A Schur complement for the spin-1/2 XXZ model on a graph of six sites and seven bonds

The bonds ⟨ij⟩ are 1–2, 2–3, 2–4, 3–4, 3–5, 4–5, 4–6. H = Σ J [Δ SᵢᶻSⱼᶻ − SᵢˣSⱼˣ − SᵢʸSⱼʸ], in the sector whose total Sᶻ is N below its maximum. Enclose the lowest eigenvalue E₀ for
  (a) N = 3; J = 4; Δ = 1
  (b) N = 3; J = 4; Δ = 3

Bounds, including intermediate ones, are rounded outwards (lower ones down, upper ones up). Percentages come from the rounded numbers as printed.

(a) No off-diagonal element is positive, so by Perron–Frobenius some ground state is nonnegative and has every symmetry. Up to flipping all spins, the amplitudes (with their weights) are ψ₁ on ↓↓↓↑↑↑ (2), ψ₂ on ↓↓↑↓↑↑ (2), ψ₃ on ↓↓↑↑↓↑ (2), ψ₄ on ↓↓↑↑↑↓ (2), ψ₅ on ↓↑↓↓↑↑ (2), ψ₆ on ↓↑↓↑↓↑ (2), ψ₇ on ↓↑↓↑↑↓ (2), ψ₈ on ↓↑↑↓↓↑ (2), ψ₉ on ↓↑↑↓↑↓ (2), ψ₁₀ on ↓↑↑↑↓↓ (2). The weight w counts the configurations that share an amplitude. H is symmetric for the squared norm Σ wψ², and ⟨H⟩ = Σ wψ(Hψ)/Σ wψ². On the amplitudes, H acts as
  (Hψ)₁ = ψ₁ − 2ψ₂ − 2ψ₃ − 2ψ₅
  (Hψ)₂ = −2ψ₁ − ψ₂ − 2ψ₃ − 2ψ₄ − 2ψ₅
  (Hψ)₃ = −2ψ₁ − 2ψ₂ − ψ₃ − 2ψ₆ − 2ψ₈
  (Hψ)₄ = −2ψ₂ + ψ₄ − 2ψ₇ − 2ψ₉
  (Hψ)₅ = −2ψ₁ − 2ψ₂ − 5ψ₅ − 2ψ₆ − 2ψ₇ − 2ψ₈ − 2ψ₁₀
  (Hψ)₆ = −2ψ₃ − 2ψ₅ − ψ₆ − 2ψ₈ − 2ψ₉
  (Hψ)₇ = −2ψ₄ − 2ψ₅ − 3ψ₇ − 2ψ₈ − 2ψ₉ − 2ψ₁₀
  (Hψ)₈ = −2ψ₃ − 2ψ₅ − 2ψ₆ − 2ψ₇ − 3ψ₈ − 2ψ₁₀
  (Hψ)₉ = −2ψ₄ − 2ψ₆ − 2ψ₇ − ψ₉ − 2ψ₁₀
  (Hψ)₁₀ = −2ψ₅ − 2ψ₇ − 2ψ₈ − 2ψ₉ − ψ₁₀

Single out ψ₅, which has the lowest diagonal entry. Call its index a, and write Hₐₖ for the coefficient of ψₖ in (Hψ)ₐ. The block Q of the other amplitudes has no positive off-diagonal element. So for any positive vector u, it exceeds the diagonal matrix of the ratios dₖ = (Qu)ₖ/uₖ by a sum of squares. Eliminating those amplitudes then proves H ≥ E, if E is below every dₖ and Σₖ HₐₖHₖₐ/(dₖ − E) ≤ Hₐₐ − E. With u = (1, …, 1) the ratios are −3, −7, −9, −5, −7, −11, −11, −9, −7, and E = −12.69 passes:
  4/(−3 + 12.69) + 4/(−7 + 12.69) + 4/(−7 + 12.69) + 4/(−11 + 12.69) + 4/(−11 + 12.69) + 4/(−7 + 12.69) ≤ 7.2555 ≤ −5 + 12.69 = 7.69.

With u = (11, 15, 15, 10, 19, 27, 29, 15, 21) the ratios are −49/11, −29/5, −163/15, −52/5, −137/19, −77/9, −251/29, −169/15, −163/21, and E = −11.34 passes:
  4/(−49/11 + 11.34) + 4/(−29/5 + 11.34) + 4/(−137/19 + 11.34) + 4/(−77/9 + 11.34) + 4/(−251/29 + 11.34) + 4/(−163/21 + 11.34) ≤ 6.3160 ≤ −5 + 11.34 = 6.34.

For an upper bound, ψ = (5, 6, 6, 4, 16, 8, 11, 12, 6, 9) has Hψ = (−51, −68, −68, −42, −182, −88, −127, −136, −70, −99) and ⟨H⟩ = (−510 − 816 − 816 − 336 − 5824 − 1408 − 2794 − 3264 − 840 − 1782)/(50 + 72 + 72 + 32 + 512 + 128 + 242 + 288 + 72 + 162) = −1839/163 ≤ −11.2822. Second-order perturbation theory, Hₐₐ − Σₖ HₐₖHₖₐ/(Hₖₖ − Hₐₐ), gives −5 − 2/3 − 1 − 1 − 2 − 2 − 1 ≈ −12.667, provably too low.

Hence −11.34 ≤ E₀ ≤ −11.2822, a gap of 0.92% of the trial energy's depth below the best unsymmetrized configuration (at −5). Numerically (uncertified) E₀ ≈ −11.2888, so the lower bound has 89% of the slack.

(b) Now
  (Hψ)₁ = 3ψ₁ − 2ψ₂ − 2ψ₃ − 2ψ₅
  (Hψ)₂ = −2ψ₁ − 3ψ₂ − 2ψ₃ − 2ψ₄ − 2ψ₅
  (Hψ)₃ = −2ψ₁ − 2ψ₂ − 3ψ₃ − 2ψ₆ − 2ψ₈
  (Hψ)₄ = −2ψ₂ + 3ψ₄ − 2ψ₇ − 2ψ₉
  (Hψ)₅ = −2ψ₁ − 2ψ₂ − 15ψ₅ − 2ψ₆ − 2ψ₇ − 2ψ₈ − 2ψ₁₀
  (Hψ)₆ = −2ψ₃ − 2ψ₅ − 3ψ₆ − 2ψ₈ − 2ψ₉
  (Hψ)₇ = −2ψ₄ − 2ψ₅ − 9ψ₇ − 2ψ₈ − 2ψ₉ − 2ψ₁₀
  (Hψ)₈ = −2ψ₃ − 2ψ₅ − 2ψ₆ − 2ψ₇ − 9ψ₈ − 2ψ₁₀
  (Hψ)₉ = −2ψ₄ − 2ψ₆ − 2ψ₇ − 3ψ₉ − 2ψ₁₀
  (Hψ)₁₀ = −2ψ₅ − 2ψ₇ − 2ψ₈ − 2ψ₉ − 3ψ₁₀

Single out ψ₅. With u = (1, …, 1) the ratios are −1, −9, −11, −3, −9, −17, −17, −11, −9, and E = −19.54 passes:
  4/(−1 + 19.54) + 4/(−9 + 19.54) + 4/(−9 + 19.54) + 4/(−17 + 19.54) + 4/(−17 + 19.54) + 4/(−9 + 19.54) ≤ 4.5039 ≤ −15 + 19.54 = 4.54.

With u = (2, 3, 2, 1, 3, 5, 5, 2, 3) the ratios are −2, −19/3, −16, −17, −9, −67/5, −71/5, −15, −11, and E = −18.34 passes:
  4/(−2 + 18.34) + 4/(−19/3 + 18.34) + 4/(−9 + 18.34) + 4/(−67/5 + 18.34) + 4/(−71/5 + 18.34) + 4/(−11 + 18.34) ≤ 3.3271 ≤ −15 + 18.34 = 3.34.

For an upper bound, ψ = (3, 4, 3, 2, 24, 5, 10, 10, 3, 6) has Hψ = (−53, −76, −53, −28, −436, −95, −180, −186, −55, −112) and ⟨H⟩ = (−318 − 608 − 318 − 112 − 20928 − 950 − 3600 − 3720 − 330 − 1344)/(18 + 32 + 18 + 8 + 1152 + 50 + 200 + 200 + 18 + 72) = −8057/442 ≤ −18.2285. Second-order perturbation theory gives −15 − 2/9 − 1/3 − 1/3 − 2/3 − 2/3 − 1/3 ≈ −17.556, provably too high.

Hence −18.34 ≤ E₀ ≤ −18.2285, a gap of 3.5% of the trial energy's depth below the best unsymmetrized configuration (at −15). Numerically E₀ ≈ −18.2374, so the lower bound has 92% of the slack.